Is the CCSD density matrix that of any state? Methyl nitrite (CH₃ONO) with C–H1 at 1.3 Å, (8e, 8o)

The model geometry is Cs, with these bond lengths in Å: C–O1 1.42; N–O1 1.33; N–O2 1.20; C–H1 1.09; C–H2, C–H3 1.09. Angles: N–O1–C 119°, O2–N–O1 117°, H1–C–O1 106°, H2–C–O1 110°. Dihedrals: H2–C–O1–N −60°, O2–N–O1–C 0°, N–O1–C–H1 180°. From there C–H1 is set to 1.3 Å, the pieces moving rigidly. H is the Coulomb Hamiltonian of 8 electrons in the 8 natural orbitals of a ¹A′ CASSCF/cc-pVDZ solution, with 12 inner orbitals (10 a′, 2 a″) kept full. This finite model is defined by its integrals in double precision, and its lower bounds say nothing about the continuum.

Orbitals (Cs labels; main atomic weights):
1 (a′): σ(C–O1); O1 2p 55%, C 2p 23%
2 (a′): σ(N–O2); O2 2p 50%, N 2p 36%
3 (a′): σ(C–H1); H1 1s 45%, C 2p 45%
4 (a″): π(N–O2); O2 2p 62%, N 2p 35%
5 (a″): π*(N–O2); N 2p 55%, O2 2p 36%
6 (a′): σ*(C–H1); H1 1s 52%, C 2p 30%
7 (a′): σ*(N–O2); N 2p 34%, O2 2p 31%, N 2s 16%
8 (a′): σ*(C–O1); C 2p 48%, O1 2p 24%

The determinant Φ with occupations |22220000⟩ lies at −243.6591 hartree. E is H's lowest singlet eigenvalue, in millihartree (mEh) from there, and −E will be called the correlation energy. Which positivity conditions do the CCSD moments break, and does that take the CCSD energy below E?

Energy bounds are rounded outwards (lower ones down, upper ones up), and the Hartree–Fock, MP2, CCSD and CCSD(T) energies towards E. The bounds' gaps, and the percentages that follow, come from the printed numbers.

⟨H⟩ is linear in the one- and two-electron density matrices (the moments), so its minimum under conditions that every state obeys is a lower bound, here certified in interval arithmetic. The minimizing moments are called the optimum. With annihilators a, occupations n = a†a and their total N, ⟨B†B⟩ ≥ 0 for any linear combination B of monomials aa (D), a†a† (Q) or a†a (G). For aaa (T1) or a†aa (T2), the three-electron terms cancel in ⟨B†B + BB†⟩ ≥ 0. The moments are spin-invariant, and obey the sum rules ⟨X(N − 8)⟩ = ⟨XS_z⟩ = 0 for X = 1 or a†a.

Full CI (924 ¹A′ functions) gives a state Ψ with the leading weights |22220000⟩ 0.922, |22202000⟩ 0.029, |22020200⟩ 0.015, |21211010⟩ 0.013, |02220002⟩ 0.0068, |20220020⟩ 0.0046. Ψ proves E ≤ −137.211 and is numerically exact, so a lower bound's gap to that is its own slack. MP2, CCSD (iterated from the CISD amplitudes) and CCSD(T) are floating-point values for the same H, on the restricted Hartree–Fock solution that Φ relaxes to. Its HOMO–LUMO gap is 0.80 hartree. In mEh from Φ, it lies at −0.688, MP2 at −107.732, CCSD at −136.262 and CCSD(T) at −136.645.

The CCSD moments are symmetrized matrix elements between its left (Λ) and right states. They obey the sum rules and give its energy, but since the two states differ, squares need not be positive. Like the optima, they are uncertified. In this selection, n with no arrow counts both spins, and S is an orbital's spin.
rounded mean of | Ψ | CCSD | DQG+T1+T2 | DQG
n₁ | 1.979 | 1.979 | 1.978 | 1.977
n₂ | 1.973 | 1.974 | 1.972 | 1.970
n₃ | 1.965 | 1.965 | 1.965 | 1.964
n₄ | 1.923 | 1.926 | 1.923 | 1.917
n₅ | 0.077 | 0.074 | 0.077 | 0.083
n₆ | 0.035 | 0.035 | 0.035 | 0.036
n₇ | 0.027 | 0.026 | 0.028 | 0.029
n₈ | 0.022 | 0.022 | 0.022 | 0.023
a†₅↑a†₅↓a₄↓a₄↑ | −0.171 | −0.169 | −0.171 | −0.178
a†₆↑a†₆↓a₃↓a₃↑ | −0.126 | −0.126 | −0.126 | −0.127
a†₈↑a†₈↓a₁↓a₁↑ | −0.085 | −0.085 | −0.085 | −0.089
S₄·S₅ | −0.009 | −0.009 | −0.009 | −0.008
S₂·S₇ | −0.009 | −0.009 | −0.008 | −0.009

An eigenvalue is the least value of a condition's mean square over B with coefficients of norm 1. For the CCSD moments:
condition | eigenvalue | its operator B
D | −0.00011 | 0.76 a₇↓a₇↑ − 0.64 a₅↓a₅↑ − 0.10 a₄↓a₄↑ + …
Q | −0.00011 | 0.76 a†₂↑a†₂↓ − 0.57 a†₄↑a†₄↓ − 0.21 a†₁↑a†₂↓ + 0.21 a†₁↓a†₂↑ + …
G | −0.00011 | 0.82 a†₂↑a₇↓ + 0.52 a†₄↑a₅↓ − 0.23 a†₁↑a₇↓ + …
T1 | above −10⁻⁵ | –
T2 | −0.00032 | 0.48 n₅↑a₄↑ + 0.45 n₅↓a₄↑ − 0.36 a†₇↑a₅↑a₂↑ − 0.26 n₄↓a₄↑ + 0.25 n₇↑a₄↑ + …

CCSD violates D, for example on orbitals 4 [π(N–O2)], 5 [π*(N–O2)] and 7 [σ*(N–O2)]. Take B₁ = a₄↓a₄↑, B₂ = a₅↓a₅↑ and B₃ = a₇↓a₇↑.
rounded mean of | Ψ | CCSD
B₁†B₁ = n₄↑n₄↓ | 0.95449 | 0.95573
B₂†B₂ = n₅↑n₅↓ | 0.03120 | 0.02995
B₃†B₃ = n₇↑n₇↓ | 0.00635 | 0.00599
B₁†B₂ = a†₄↑a†₄↓a₅↓a₅↑ | −0.17128 | −0.16903
B₁†B₃ = a†₄↑a†₄↓a₇↓a₇↑ | −0.01514 | −0.01514
B₂†B₃ = a†₅↑a†₅↓a₇↓a₇↑ | 0.00357 | 0.00362
For B = 3B₁ + 17B₂ − 3B₃, the last column gives ⟨B†B⟩ = 9×0.95573 + 289×0.02995 + 9×0.00599 − 102×0.16903 + 18×0.01514 − 102×0.00362 = −0.02675, against 0.10218 in Ψ.

CCSD violates Q, for example on orbitals 2 [σ(N–O2)], 4 [π(N–O2)] and 5 [π*(N–O2)]. Take B₁ = a†₅↑a†₅↓, B₂ = a†₄↑a†₄↓ and B₃ = a†₂↑a†₂↓.
rounded mean of | Ψ | CCSD
B₁†B₁ = (1−n₅↑)(1−n₅↓) = 1 − n₅↑ − n₅↓ + n₅↑n₅↓ | 0.95457 | 0.95580
B₂†B₂ = (1−n₄↑)(1−n₄↓) = 1 − n₄↑ − n₄↓ + n₄↑n₄↓ | 0.03127 | 0.03003
B₃†B₃ = (1−n₂↑)(1−n₂↓) = 1 − n₂↑ − n₂↓ + n₂↑n₂↓ | 0.00563 | 0.00528
B₁†B₂ = a₅↓a₅↑a†₄↑a†₄↓ = a†₄↑a†₄↓a₅↓a₅↑ | −0.17128 | −0.16903
B₁†B₃ = a₅↓a₅↑a†₂↑a†₂↓ = a†₂↑a†₂↓a₅↓a₅↑ | −0.01191 | −0.01184
B₂†B₃ = a₄↓a₄↑a†₂↑a†₂↓ = a†₂↑a†₂↓a₄↓a₄↑ | 0.00311 | 0.00317
For B = 3B₁ + 17B₂ − 3B₃, the last column gives ⟨B†B⟩ = 9×0.95580 + 289×0.03003 + 9×0.00528 − 102×0.16903 + 18×0.01184 − 102×0.00317 = −0.02289, against 0.10543 in Ψ.

CCSD violates G, for example on orbitals 2 [σ(N–O2)], 4 [π(N–O2)], 5 [π*(N–O2)] and 7 [σ*(N–O2)]. Take B₁ = a†₅↑a₄↓, B₂ = a†₄↑a₅↓ and B₃ = a†₂↑a₇↓.
rounded mean of | Ψ | CCSD
B₁†B₁ = n₄↓(1−n₅↑) = n₄↓ − n₄↓n₅↑ | 0.95477 | 0.95602
B₂†B₂ = (1−n₄↑)n₅↓ = n₅↓ − n₄↑n₅↓ | 0.03148 | 0.03025
B₃†B₃ = (1−n₂↑)n₇↓ = n₇↓ − n₂↑n₇↓ | 0.00614 | 0.00580
B₁†B₂ = a†₄↓a₅↑a†₄↑a₅↓ = −a†₄↑a†₄↓a₅↓a₅↑ | 0.17128 | 0.16903
B₁†B₃ = a†₄↓a₅↑a†₂↑a₇↓ = −a†₂↑a†₄↓a₇↓a₅↑ | −0.02013 | −0.02028
B₂†B₃ = a†₅↓a₄↑a†₂↑a₇↓ = −a†₂↑a†₅↓a₇↓a₄↑ | −0.00499 | −0.00511
For B = B₁ − 6B₂ − 2B₃, the last column gives ⟨B†B⟩ = 0.95602 + 36×0.03025 + 4×0.00580 − 12×0.16903 + 4×0.02028 − 24×0.00511 = −0.00166, against 0.01801 in Ψ.

The lower bounds L are:
conditions | L | gap over −E | seconds
DQ | −1374.858 | 902% | 0.2
DQG | −141.528 | 3.1% | 0.4
DQG+T1 | −138.925 | 1.2% | 0.8
DQG+T1+T2 | −137.407 | 0.14% | 5.0
Each comes with an identity ⟨H⟩ − L = a sum of squares, which holds for any moments that obey the sum rules. Split by condition, the certificates found give, in mEh:
certificate | moments | D | Q | G | T1 | T2 | rounding | ⟨H⟩ − L
DQ | Ψ | 621.542 | 616.103 | – | – | – | 0.002 | 1237.647
DQ | CCSD | 621.523 | 617.072 | – | – | – | 0.001 | 1238.596
DQG | Ψ | 0.569 | 0.148 | 3.599 | – | – | 0.001 | 4.317
DQG | CCSD | 0.549 | 0.136 | 4.581 | – | – | 0.000 | 5.266
DQG+T1 | Ψ | 0.029 | 0.201 | 1.262 | 0.221 | – | 0.001 | 1.714
DQG+T1 | CCSD | −0.011 | 0.000 | 2.438 | 0.236 | – | 0.000 | 2.663
DQG+T1+T2 | Ψ | 0.000 | 0.000 | 0.085 | 0.010 | 0.100 | 0.001 | 0.196
DQG+T1+T2 | CCSD | 0.000 | 0.000 | 0.256 | 0.040 | 0.848 | 0.001 | 1.145

CCSD is at least 0.949 mEh above E (about 0.69% of −E), although no state has its moments. CCSD(T) is at least 0.566 mEh above E (about 0.41% of −E). MP2 is at least 29.479 mEh above E (about 21% of −E).